Electron capture from hydrogen (n = 3) into N⁶⁺ (n = 15)

An electron in ℝ³ has H = −½Δ − 7/r_A − 1/r_B in atomic units, with A and B fixed R apart. In ξ = (r_A+r_B)/R and η = (r_B−r_A)/R, the level 16tσ of NH⁷⁺ has axial angular momentum m = 0, one node in ξ and 14 nodes in η, and 17uσ has one more in η (the names are those of the united atom). How close do their energies E come for 80 ≤ R ≤ 120?

Bounds are rounded outwards (lower ones down, upper ones up). Percentages and the tables' bounds on the gap come from the printed numbers.

A's n = 15 parabolic state with n₁ = 1, n₂ = 13 has E ≈ −0.1089 − 1/R − 270/(7R²) − 1469/R³, and B's n = 3 state with n₂ = 1 has E ≈ −1/18 − 7/R + 252/R³. To order 1/R these uncertified curves meet at 6/(4/75) = 113, and with all their terms at 102. Their combinations have 13 + 1 = 14 or 15 nodes in η.

With E = −2p²/R², 2r_Ar_B(H−E) is the sum of X = −∂(ξ²−1)∂ + p²(ξ²−1) − 8Rξ on ξ > 1 and Y = −∂(1−η²)∂ + p²(1−η²) − 6Rη on |η| < 1. Both levels use X's second eigenvalue α, with Y's 15th or 16th β. Those never coincide, so 16tσ and 17uσ can't cross. As α + β grows with p and vanishes at a level, the level is above a trial energy exactly when α + β > 0 there. On Laguerre and Legendre series, X and Y are diagonal plus a sum of squares. Dropping the squares beyond a cut gives exact floors under α and β, and zeroing the coefficients beyond it gives ceilings.
At R = 101.06 and p = 25.265, 16tσ has α ≤ −707.01 and β ≤ 706.98, so α + β ≤ −0.03, and 17uσ has α ≥ −707.02 and β ≥ 707.05, so α + β ≥ 0.03. In Y, 638.3(1−η²) − 606.4η crests at η = −0.48 with the value 782.3, 75.3 above 16tσ's β ≈ 707.0, so the electron has to tunnel from B to A.

At 101.06, cuts at N Laguerre and L Legendre terms give:
N | L | 16tσ | 17uσ | apart by at least | time
4 | 33 | [−0.184, −0.124] | [−0.159, −0.119] | overlap | 20 ms
4 | 36 | [−0.1285, −0.1249] | [−0.1281, −0.1233] | overlap | 20 ms
5 | 39 | [−0.12555, −0.12500] | [−0.12504, −0.12483] | overlap | 30 ms
5 | 42 | [−0.125047, −0.125010] | [−0.125019, −0.124982] | overlap | 30 ms
6 | 46 | [−0.1250144, −0.1250139] | [−0.1249869, −0.1249864] | 0.000027 | 30 ms
7 | 46 | [−0.1250140, −0.1250139] | [−0.1249866, −0.1249864] | 0.0000273 | 30 ms

From 80 to 120 the two trade places. The last column has each one's probability (uncertified) of being on B's side of the crest in Y's potential.
R | 16tσ | 17uσ | gap ≤ | on B
80 | [−0.1437, −0.1436] | [−0.1343, −0.1342] | 0.0095 | 0.98, 0.09
100.9 | [−0.125115, −0.125114] | [−0.125041, −0.125040] | 7.5×10⁻⁵ | 0.96, 0.04
101.01 | [−0.125042, −0.125041] | [−0.125007, −0.125006] | 3.6×10⁻⁵ | 0.81, 0.19
101.06 | [−0.12501396, −0.12501395] | [−0.12498649, −0.12498648] | 2.75×10⁻⁵ | 0.50, 0.50
101.1 | [−0.124997, −0.124996] | [−0.124965, −0.124964] | 3.3×10⁻⁵ | 0.24, 0.76
101.2 | [−0.124966, −0.124965] | [−0.124901, −0.124900] | 6.6×10⁻⁵ | 0.04, 0.96
120 | [−0.1212, −0.1211] | [−0.1140, −0.1139] | 0.0073 | <0.01, >0.99

A table says nothing between its rows, but the product RE falls as R grows, by the virial theorem. So on a stretch [x, y] the gap is at least (y × 17uσ's floor at y − x × 16tσ's ceiling at x)/y. For instance,
on [113.3, 120], (113.3×0.1223 − 120×0.114)/120 ≥ 0.00147;
on [109, 113.3], (109×0.1231 − 113.3×0.1175)/113.3 ≥ 0.000928;
on [106.3, 109], (106.3×0.1237 − 109×0.1199)/109 ≥ 0.000735;
on [101.063, 101.076], (101.063×0.125012 − 101.076×0.124979)/101.076 ≥ 1.69×10⁻⁵;
on [101.05, 101.063], (101.05×0.125018 − 101.063×0.124986)/101.063 ≥ 1.59×10⁻⁵;
on [101.036, 101.05], (101.036×0.125026 − 101.05×0.124992)/101.05 ≥ 1.66×10⁻⁵;
on [87.2, 92.4], (87.2×0.1362 − 92.4×0.1278)/92.4 ≥ 0.000735;
on [80, 87.2], (80×0.1436 − 87.2×0.13)/87.2 ≥ 0.00174.
35 stretches prove a gap of at least 1.50×10⁻⁵, 56 stretches (1.9 s) prove 2.50×10⁻⁵, and 101 stretches (4.1 s) prove 2.70×10⁻⁵. So the least gap is in [2.70×10⁻⁵, 2.75×10⁻⁵], which fixes it to 1.9%; its top end is 0.050% of hydrogen's n = 3 binding energy.

The slopes of the two series differ by 6/R² − 77.1/R³ − 5164/R⁴ = 0.000464 at R = 101. With that, Landau–Zener theory (no bound) gives even odds of capture in one passage at the radial speed π(2.75×10⁻⁵)²/(2 ln 2 × 0.000464) = 3.7×10⁻⁶.